Casimir inequalities for a spin-(1, 1, 1, 1, ½) Heisenberg strip with five sites and two triangles per cell

Each cell n ∈ ℤ has spins aₙ, bₙ, cₙ, dₙ and fₙ of lengths 1, 1, 1, 1 and ½ (ħ = 1), and

H = Σₙ [aₙ·bₙ + aₙ·cₙ + bₙ·dₙ + cₙ·dₙ + bₙ·cₙ + cₙ·fₙ + fₙ·bₙ₊₁].

Bound the ground-state energy per cell, e, in exact rationals by adding angular momenta.

Bounds and percentage ranges are rounded outwards (lower ends down, upper ends up), but a fraction's decimal after ≈ is rounded to the nearest. The gap and percentages come from the printed bounds.

Averaged over n, let x = ⟨aₙ·bₙ + aₙ·cₙ + bₙ·dₙ + cₙ·dₙ⟩/4, y = ⟨bₙ·cₙ⟩ and z = ⟨cₙ·fₙ + fₙ·bₙ₊₁⟩/2, so that e = 4x + y + 2z. A block here is two groups of spins, with one coupling inside each and one between them. The pairs in a group of total length A add up to [A(A + 1) − Σs(s + 1)]/2, and groups of lengths A ≥ B have a scalar product in [−B(A + 1), AB]. A block's lowest level, averaged over its images under the lattice's symmetries, is a linear inequality on the means, and a linear program combines these.

Single bonds give x ≥ −2, y ≥ −2 and z ≥ −1, so e ≥ −8 − 2 − 2 = −12.

Blocks of three spins:
- With b₁ + c₁ of length 0, 1 or 2, 2 a₁·(b₁ + c₁) + b₁·c₁ is at least 0 − 2 = −2, −4 − 1 = −5 or −6 + 1 = −5, so 4x + y ≥ −5 (the last optimum had −10).
- f₁·(c₁ + b₂) ≥ −½×(2 + 1), so z ≥ −3/4 (was −1).
Then e = (4x + y) + 2z ≥ −5 − 3/2 = −13/2 = −6.5. An optimal point is x = −1, y = −1, z = −3/4.

Blocks of four spins:
- With b₁ + c₁ of length 0, 1 or 2, 2 (a₁ + d₁)·(b₁ + c₁) + 3 b₁·c₁ is at least 0 − 6 = −6, −6 − 3 = −9 or −12 + 3 = −9, so 8x + 3y ≥ −9 (was −11).
- c₁·(a₁ + d₁ + f₁) ≥ −1×(5/2 + 1), so 2x + z ≥ −7/2.
Then e = (1/3)(8x + 3y) + (2/3)(2x + z) + (4/3)z ≥ −3 − 7/3 − 1 = −19/3 ≈ −6.3333. An optimal point is x = −11/8, y = 2/3, z = −3/4. Such blocks of five or six gain nothing in x, y and z alone.

Bring in the uncoupled p = ⟨aₙ·fₙ + dₙ·fₙ + fₙ·aₙ₊₁ + fₙ·dₙ₊₁⟩/4, q = ⟨aₙ·dₙ⟩ and r = ⟨bₙ·fₙ + fₙ·cₙ₊₁⟩/2, which must cancel in the end:
- With a₁ + b₁ + d₁ + f₁ of length ½, 3/2, 5/2 or 7/2, 5 c₁·(a₁ + b₁ + d₁ + f₁) + 2 (a₁·b₁ + a₁·d₁ + a₁·f₁ + b₁·d₁ + b₁·f₁ + d₁·f₁) is at least −5 − 6 = −11, −25/2 − 3 = −31/2, −35/2 + 2 = −31/2 or −45/2 + 9 = −27/2, so 14x + 5y + 5z + 4p + 2q + 2r ≥ −31/2.
- With b₂ + c₂ of length 0, 1 or 2, (b₂ + c₂)·(f₁ + a₂ + d₂ + f₂) + 2 b₂·c₂ is at least 0 − 4 = −4, −4 − 2 = −6 or −8 + 2 = −6, so 2x + y + z + r ≥ −3.
- With a₁ + d₁ + f₁ of length ½, 3/2 or 5/2, 5 c₁·(a₁ + d₁ + f₁) + 2 (a₁·d₁ + a₁·f₁ + d₁·f₁) is at least −5 − 4 = −9, −25/2 − 1 = −27/2 or −35/2 + 4 = −27/2, so 10x + 5z + 4p + 2q ≥ −27/2.
- With a₁ + b₁ + d₁ of length 0, 1, 2 or 3, −4 f₁·(a₁ + b₁ + d₁) + a₁·b₁ + a₁·d₁ + b₁·d₁ is at least 0 − 3 = −3, −2 − 2 = −4, −4 + 0 = −4 or −6 + 3 = −3, so 2x − 8p + q − 4r ≥ −4.
- a₁·d₁ ≤ 1×1, so q ≤ 1.
Then e = (7/45)(14x + 5y + 5z + 4p + 2q + 2r) + (2/9)(2x + y + z + r) + (1/9)(10x + 5z + 4p + 2q) + (2/15)(2x − 8p + q − 4r) + (4/9)z − (2/3)q ≥ −217/90 − 2/3 − 3/2 − 8/15 − 1/3 − 2/3 = −55/9 ≈ −6.1111. An optimal point is x = −49/36, y = 5/6, z = −3/4, p = 67/144, q = 1, r = −13/36.

All two-group blocks of up to six among seven consecutive spins (ordered a₁, b₁, c₁, d₁, f₁, a₂, …), with 15 unknowns, give e ≥ −189/31 ≈ −6.0968 from 7 inequalities, a separate certificate that is not printed. The uncoupled p, q and r were picked with hindsight, by trying subsets of the means in this program's certificate.

From above, take products of blocks in which two groups at full length are coupled to their least total spin. The projection theorem gives the moments, and a bond between blocks has their product. Periods of 1 and 2 cells were searched.
- Single spins, repeated every cell: point a₁, d₁, f₁ up and b₁, c₁ down. Then x = −1, y = 1 and z = −1/2, so e ≤ −4.
- Pairs, repeated every two cells: couple c₁ with f₁ to total spin ½, pointing down, so that ⟨c₁·f₁⟩ = −1, ⟨cᶻ₁⟩ = −2/3 and ⟨fᶻ₁⟩ = 1/6; likewise b₃ with f₂, pointing down; couple a₂ with b₂ to a singlet, so that ⟨a₂·b₂⟩ = −2; likewise c₂ with d₂; point a₁, d₁ up. Then x = (−4×2/3 − 2×2 + 2×0)/8 = −5/6, y = (4/9 + 0)/2 = 2/9 and z = (−2×1 + 2×0)/4 = −1/2, so e ≤ −37/9 ≈ −4.1111.
- Up to five spins, repeated every cell: couple f₁ + a₂ + d₂ (spin 5/2) with b₂ + c₂ (spin 2) to total spin ½, pointing up, so that, for example, ⟨f₁·b₂⟩ = −7/10, ⟨a₂·b₂⟩ = −7/5, ⟨fᶻ₁⟩ = 7/30, ⟨aᶻ₂⟩ = 7/15 and ⟨bᶻ₂⟩ = −1/3. Then x = −7/5, y = 1 and z = (−7/90 − 7/10)/2 = −7/18, so e ≤ −242/45 ≈ −5.3778.

Numerically, locally translation-invariant density matrices on 8 spins certify e ≥ −5.993 (2 s for the best cluster tried), and a matrix-product state of bond dimension 32 certifies e ≤ −5.878 (0.8 s). The gap between the rational bounds −189/31 (from all two-group blocks) and −242/45 is 0.719, about 12% of |e| ≈ 5.878. By the numerical bounds, the rational lower bound's own error is 14 to 31% of that gap.

The matrix-product state has x = −1.3525, y = 0.8120, z = −0.6401, p = 0.3592, q = 1.0000 and r = −0.2260 (uncertified). Its excess over −55/9, which includes its own error, is the sum of each inequality's slack times its multiplier:

inequality | slack | multiplier | product
14x + 5y + 5z + 4p + 2q + 2r ≥ −31/2 | 0.4093 | 7/45 | 0.0637
2x + y + z + r ≥ −3 | 0.2409 | 2/9 | 0.0535
10x + 5z + 4p + 2q ≥ −27/2 | 0.2113 | 1/9 | 0.0235
2x − 8p + q − 4r ≥ −4 | 0.3254 | 2/15 | 0.0434
z ≥ −3/4 | 0.1099 | 4/9 | 0.0488
q ≤ 1 | 0.0000 | 2/3 | 0.0000

These products, from the rounded means, add up to 0.2329.

With coupling J on the z bonds, e = 4x + y + 2Jz. Leaving out the uncoupled pairs, the inequalities above give:

J | optimal x, y, z | e ≥
0 to 1/3 | −3/2, 1, −1/2 | −5 − J
1/3 to 4 | −11/8, 2/3, −3/4 | −29/6 − (3/2)J